Delsarte–Yudin bounds for 62 axes on ℝP³ with the Gaussian core exp(−8r²)

N = 62 undirected axes in ℝ⁴ act as classical particles. Two at an angle θ have the distance r = sin θ. (As unit quaternions they are orientations of a rigid body, and θ is half the rotation angle.) The energy E sums exp(−8r²) over all 1891 pairs, and E₀ is its minimum.

Bounds are rounded outwards (lower ones down, upper ones up). Gaps come from the printed bounds.

With t = cos²θ, a pair has f(t) = exp(8t − 8). The zonal polynomials of ℝP³ are P₁ = (4t − 1)/3, P₂ = (16t² − 12t + 1)/5, P₃ = (64t³ − 80t² + 24t − 1)/7, P₄ = (256t⁴ − 448t³ + 240t² − 40t + 1)/9, P₅ = (1024t⁵ − 2304t⁴ + 1792t³ − 560t² + 60t − 1)/11, … By the addition theorem, each structure factor S_k = 1 + (1/31) Σ_pairs P_k(t) is a sum of squares. For h = Σ c_k P_k,
E = 1922 c₀ − 31 h(1) + Σ_pairs (f − h) + 31 Σ_(k≥1) c_k S_k,
so E₀ ≥ 1922 c₀ − 31 h(1) if h ≤ f and c₁, c₂, … ≥ 0.

Where should h touch f? The uniform moments are ⟨t^j⟩ = 1/4, 1/8, 5/64, 7/128, 21/512, 33/1024, … If S₁ to S_m vanished, a particle's 61 partners would have Σ t^j = 62⟨t^j⟩ − 1 = 29/2, 27/4, 123/32, 153/64, 395/256, 511/512, … up to j = m. Rule m, the Gauss or Radau quadrature for these sums, puts w partners at each root t of a polynomial. As f's derivatives are nonnegative, its Hermite interpolant there is an h ≤ f. Each has c_k ≥ 0, and proves E₀ ≥ 31 Σ w f. The last column is the rule's own 1 + Σ w P_(m+1)(t), which no real configuration can make negative. All entries are calculated from the unrounded t and w.
m | polynomial | t (w) | f(t) | lower bound | S_(m+1)
1 | 122t − 29 | 0.238 (61) | 0.002247 | 4.2 | −11
2 | t(58t − 27) | 0 (29.85), 0.466 (31.15) | 0.0003355, 0.01390 | 13.7 | −6.4
3 | 416t² − 282t + 21 | 0.085 (42.67), 0.593 (18.33) | 0.0006631, 0.03845 | 22.73 | −3.6
4 | t(112t² − 96t + 15) | 0 (18.6), 0.206 (29.43), 0.652 (12.97) | 0.0003355, 0.001737, 0.06160 | 26.543 | −0.81
5 | 864t³ − 800t² + 156t − 3 | 0.022 (24.37), 0.244 (24.53), 0.661 (12.1) | 0.0003986, 0.002359, 0.06616 | 26.916 | 3.9
At m = 6, the rule has a root outside (0, 1). Rule 5 has S₇ = 1.9, S₈ = −2.6, S₉ = 2.9, S₁₀ = 0.097, S₁₁ = 2.0.

For an explicit h of degree 4, round the nodes to 0, 0.2, 0.2, 0.65, 0.65 (doubled where h is tangent). Calculated unrounded and shown to 6 decimals, f's divided differences are
order 0: 0.000335, 0.001662, 0.001662, 0.06081, 0.06081
order 1: 0.00663, 0.013292, 0.131441, 0.486481
order 2: 0.03331, 0.262553, 0.788976
order 3: 0.352681, 1.169831
order 4: 1.257153
h = 0.000335 + 0.00663t + 0.03331t(t − 0.2) + 0.352681t(t − 0.2)² + 1.257153t(t − 0.2)²(t − 0.65)
= 0.000335 − 0.01861t + 0.269384t² − 0.96733t³ + 1.257153t⁴
= 0.022534 + 0.141982 P₁ + 0.197395 P₂ + 0.134825 P₃ + 0.044197 P₄.
Here f − h = t(t − 0.2)²(t − 0.65)² f⁽⁵⁾(ξ)/120 ≥ 0, h(1) = 0.54093 and E₀ ≥ 26.54.

Rule 5 violates S₈ ≥ 0. Linear programs go further, with h ≤ f proved in interval arithmetic.
degree | k > 5 held at S_k ≈ 0 | nearest shells t (w) with w ≥ 0.01, uncertified | lower bound | next S_k ≤ −0.002 (k ≤ 20) | seconds
8 | 8 | 0.095 (14.97), 0.269 (19.37), 0.662 (11.89) | 26.957 | S₉ = −0.61 | 0.04
9 | 8, 9 | 0.139 (15.39), 0.286 (15.4), 0.663 (11.81) | 26.967 | S₁₄ = −0.47 | 0.06
14 | 8, 9, 14 | 0.142 (15.25), 0.287 (15.14), 0.663 (11.81) | 26.967 | – | 0.06

The best of 1000 numerical descents has, numerically, 33 kinds of site, with t from 0 to 0.773. Its verified energy gives 26.967 ≤ E₀ ≤ 27.146. Random positions average 53.42, so the correlation energy (the amount that the upper bound saves) is 26.27. Relative to the correlation energy, the gap is 87% at degree 1, 51% at 2, 17% at 3, 2.3% at 4, 0.88% at 5, 0.72% at 8, 0.68% at 9 and 0.68% at 14.

Of the remaining gap of 0.179, Σ (f − h) supplies 37.4% (all shares are uncertified, and from unrounded values). Here the trial's pairs are assigned to the relaxed optimum's nearest shell in t:
r | partners, relaxed | partners, trial | share of gap
0.581 | 11.8 | 12.19 | 35.3%
0.844 | 15.1 | 18.65 | 1.7%
0.926 | 15.3 | 12.84 | 0.3%
0.993 | 11.1 | 3.77 | 0.1%
1.000 | 7.72 | 13.55 | under 0.1%
The S_k supply 62.6%, with 1.0% from those that the next table leaves out. Forbidding P_k at degree 14 adds the last column to the relative gap. A 0 means zero within the solvers' tolerance.
k | c_k | relaxed S_k | trial S_k | share of gap | loss
1 | 0.159 | 0 | 0.00046 | 1.3% | 99%
2 | 0.230 | 0 | 0.0012 | 5.0% | 80%
3 | 0.175 | 0 | 0.0035 | 10.6% | 45%
4 | 0.0803 | 0 | 0.0095 | 13.3% | 15%
5 | 0.0190 | 0 | 0.087 | 28.8% | 0.55%
6 | 0 | 4.2 | 4.1 | 0% | 0
7 | 0 | 0.55 | 0.36 | 0% | 0
8 | 0.00131 | 0 | 0.12 | 2.6% | 0.18%

No slack term can exceed the gap, so a ground state has every r ≥ 0.2 (by interval bounds on the last f − h; the trial's least is 0.477) and S₁ ≤ 0.179/(31c₁) ≤ 0.037.